The first gap of a non-separable three-dimensional optical lattice, without searching the zone

An atom in the infinite continuum has H = −(∂x² + 0.75∂y² + ∂z²) + V, of period 2π in each coordinate, with

V = −C₁ − 1.5 C₂ − 1.5 C₃ + 0.4 C₄ − 0.1 C₅ − 0.2 C₆
C₁ = cos x
C₂ = cos y
C₃ = cos z
C₄ = cos x cos y
C₅ = cos y cos z
C₆ = cos x cos y cos z

All quantities are dimensionless, and Eₙ(k) is the nth Bloch level. Bound Δ = min E₂(k) − max E₁(k).

Bounds are rounded outwards (lower ones down, upper ones up). Percentages and bounds on Δ come from the printed numbers.

First compare with separable potentials. For factors in [−1, 1], a product falls short of 1 by at most the sum of their shortfalls, and is at most the mean of their squares. Both bounds are exact at the origin:

−1 + cos x + cos y ≤ C₄ ≤ 1/2 + (1/4) cos 2x + (1/4) cos 2y
−1 + cos y + cos z ≤ C₅ ≤ 1/2 + (1/4) cos 2y + (1/4) cos 2z
−2 + cos x + cos y + cos z ≤ C₆ ≤ 1/2 + (1/6) cos 2x + (1/6) cos 2y + (1/6) cos 2z
V ≥ V₋ = −0.55 − 0.6 cos x − (1/30) cos 2x − 1.1 cos y − (7/120) cos 2y − 1.5 cos z − (7/120) cos 2z
V ≤ V₊ = 0.7 − 1.2 cos x + 0.1 cos 2x − 1.8 cos y + 0.1 cos 2y − 1.8 cos z

Their bands are sums of one-dimensional bands, whose edges are periodic or antiperiodic levels. Leaving out the constants:

axis | V₋: band 1 starts above | V₋: band 2 starts above | V₊: band 1 ends below
x | −0.162 | 0.503 | −0.462
y | −0.530 | 0.491 | −0.992
z | −0.725 | 0.649 | −0.915

So E₁ ≤ 0.7 − 0.462 − 0.992 − 0.915 = −1.669 and, exciting along x, E₂ ≥ −0.55 + 0.503 − 0.53 − 0.725 = −1.302. That proves Δ ≥ 0.367.

Next put walls at x, y, z = ±π. Every Bloch state is allowed by free (Neumann) walls, and every state within hard (Dirichlet) walls obeys any Bloch condition. So at all k, E₂ is at least the second free level N₂, and E₁ at most the first hard level D₁. The box's states separate by parity. Term by term V ≥ −(1×1 + 1.5×1 + 1.5×1 + 0.4×1 + 0.1×1 + 0.2×1) = −4.7, and subdividing the cell proves V ≥ v = −3.91.

The factor cosⁿ(x/2) vanishes on the walls, and has ⟨−∂x²⟩ = n²/(8n − 4) and ⟨cos hx⟩ = n!²/[(n − h)!(n + h)!]. The product with n = 2, 3 and 3 has kinetic energy 1/3 + 27/80 + 9/20, and ⟨C₁⟩ = 2/3, ⟨C₂⟩ = 3/4, ⟨C₃⟩ = 3/4, ⟨C₄⟩ = 1/2, ⟨C₅⟩ = 9/16 and ⟨C₆⟩ = 3/8. So D₁ ≤ −1.727, which with the bound from V₋ gives Δ ≥ 0.425.

N₂ is the least of the second all-even free level and the other parities' lowest ones.

In large bases of sines and cosines, Ritz's method and a Schur complement, with V ≥ −3.91 on the omitted functions, give:

walls | first function | its energy | lowest level | second level
free | 1 | 0 | [−1.831, −1.830] | [−0.359, −0.358]
free | sin(z/2) | 1 | [−0.394, −0.393] | –
free | sin(y/2) | 0.9375 | [−0.641, −0.640] | –
free | sin(x/2) | 0.75 | [−1.00928, −1.00927] | –
free | sin(y/2) sin(z/2) | 1.9125 | [0.711, 0.712] | –
free | sin(x/2) sin(z/2) | 1.75 | [0.352, 0.353] | –
free | sin(x/2) sin(y/2) | 1.7875 | [0.296, 0.297] | –
free | sin(x/2) sin(y/2) sin(z/2) | 2.7875 | [1.641, 1.642] | –
hard | cos(x/2) cos(y/2) cos(z/2) | −1.2625 | [−1.77118, −1.77117] | –

So N₂ ≥ −1.00928, from the sin(x/2) level, D₁ ≤ −1.77117, and Δ ≥ 0.76189. Conversely, E₂ ≤ −1.00927 at k = (1/2, 0, 0) and E₁ ≥ −1.77118 at (1/2, 1/2, 1/2), so Δ ≤ 0.76191. Reflected in the walls, a box's states are Bloch states, and here the walls lose nothing within the precision. Smaller bases, with at least one function for each level, fall short of that upper bound on Δ as follows.

kinetic energy up to | free functions | N₂ ≥ | D₁ ≤ | Δ ≥ | relative shortfall | time
1 | 13 | −3.22 | −1.26 | −1.96 | 357% | 0.1 s
2.5 | 36 | −1.99 | −1.46 | −0.53 | 170% | 0.3 s
5 | 88 | −1.020 | −1.754 | 0.734 | 3.7% | 90 ms
10 | 213 | −1.00934 | −1.77101 | 0.76167 | 0.031% | 88 ms
20 | 548 | −1.00928 | −1.77117 | 0.76189 | 0.0026% | 86 ms

Moving one pair of walls to 0 and 2π gives N₂ ≥ −1.786 and D₁ ≤ −0.994 for x; N₂ ≥ −1.826 and D₁ ≤ −0.595 for y; N₂ ≥ −1.822 and D₁ ≤ −0.331 for z. Each of these fails to separate the bands.